One electron on the bare nuclei of thiophene

The 9 nuclei of C₄H₄S are fixed by this idealized Z-matrix, in bohr and degrees:
C1
C2 C1 2.69
C3 C2 2.6 C1 112
S4 C3 3.23 C2 112 C1 0
C5 S4 3.23 C3 92 C2 0
H6 C1 2.05 C2 124.5 C3 180
H7 C2 2.05 C1 124.5 C5 180
H8 C3 2.04 C2 128 C1 180
H9 C5 2.04 C1 128 C2 180
One nonrelativistic electron in ℝ³ has H = −½Δ − Σ Zᵢ/rᵢ in atomic units. We enclose the deepest levels of this ion, C₄H₄S⁴³⁺.

Bounds are rounded outwards (lower ones down, upper ones up). Percentages come from the printed numbers.

Near a nucleus Z, the other 8 attract by Φ + U₁ + U₂ + …, where the multipole Uₗ has the angular mean square (Mₗrˡ)²/(2l+1), so M₁ is the field. Its 1s level should be near e = −Z²/2 − Φ. Distances are shown rounded, but all sums use them unrounded.
S4: Φ = 6/4.84 + 6/4.85 + 2×6/3.23 + 2×1/6.82 + 1/4.60 + 1/4.61 ≈ 6.920, so e ≈ −134.920. The fields, 0.58 from C3, 0.58 from C5, 0.26 from C1, 0.26 from C2 and 4 more, combine to M₁ = 1.36; M₂ = 0.251 and M₃ = 0.083.

Cutting space into disjoint balls and their exterior, with Neumann conditions, lowers every level. For a nucleus alone in a ball of radius d, the slopes of hydrogen's regular s and p solutions at Zd give floors, in units of Z²: S (d = 0.9) has its first two levels above −0.501×256 and −0.127×256; C (d = 0.7) has no level under −0.522×36; H (d = 0.6) has no level under −2.557. In S4's ball the others attract by at most Σ Z/(distance − 0.9) ≈ 6/3.94 + 6/3.95 + 2×6/2.33 + 2×1/5.92 + 1/3.70 + 1/3.71, which rounds up to 9.1. The exterior's potential is harmonic, so it is lowest on some ball's surface. For each ball, here are that attraction, the floors under its first two levels, and the floor under the potential on its surface.
ball | others | first | second | surface
C1, C2 | 13.2 | −32.0 | – | −21.8
C3, C5 | 14.1 | −32.9 | – | −22.7
S4 | 9.1 | −137.4 | −41.7 | −26.9
H8 (the worst H) | 12.4 | −15.0 | – | −14.1
So at most one level lies under ρ = −41.7, set by S4's second level, and the ground energy is at least −137.4, against −968 for the united atom. The balls tried give no ρ a full hartree above the 1s levels of C, so those aren't enclosed.

With that count, Temple's lower bound lies about σ²/(−41.7 − e) under the energy of a trial function with variance σ². A plain 1s has σ² ≈ M₁²/Z² + 9M₂²/2Z⁴ + 45M₃²/Z⁶. The factor 1 + Σ Uₗ(1/(lZ²) + r/((l+1)Z)), over l ≤ L, cancels those multipoles and gains about 9M₁²/4Z⁴ + 15M₂²/2Z⁶ + 525M₃²/8Z⁸.
S4: σ² ≈ 1.36²/256 + 0.251²/14564 + 0.083²/372827 ≈ 0.0072, and with every remainder bounded it is at most 0.0073, costing 0.0073/93.2 = 7.8×10⁻⁵. Polarizing gains 6.4×10⁻⁵ + 2.8×10⁻⁸ + 1.1×10⁻¹⁰, and leaves σ² ≤ 4.7×10⁻⁶, 4.9×10⁻⁸, 3.0×10⁻⁸ for L = 1, 2, 3.

Temple's and Ritz's bounds take 80 ms of interval arithmetic. The table has the level's enclosure without polarization, its widths before rounding as L grows, and the best enclosure.
level | near | L=0 | widths at L=1, 2, 3 | best | width/Φ
1 | S4 | [−134.919665, −134.919586] | 5×10⁻⁸, 5×10⁻¹⁰, 3×10⁻¹⁰ | [−134.919650058, −134.919650057] | 1×10⁻⁸%

To more digits S4's e is in [−134.9195861, −134.9195860], so level 1 lies between 6.39×10⁻⁵ and 6.41×10⁻⁵ below it. The balls' −137.4 was 1.8% too low.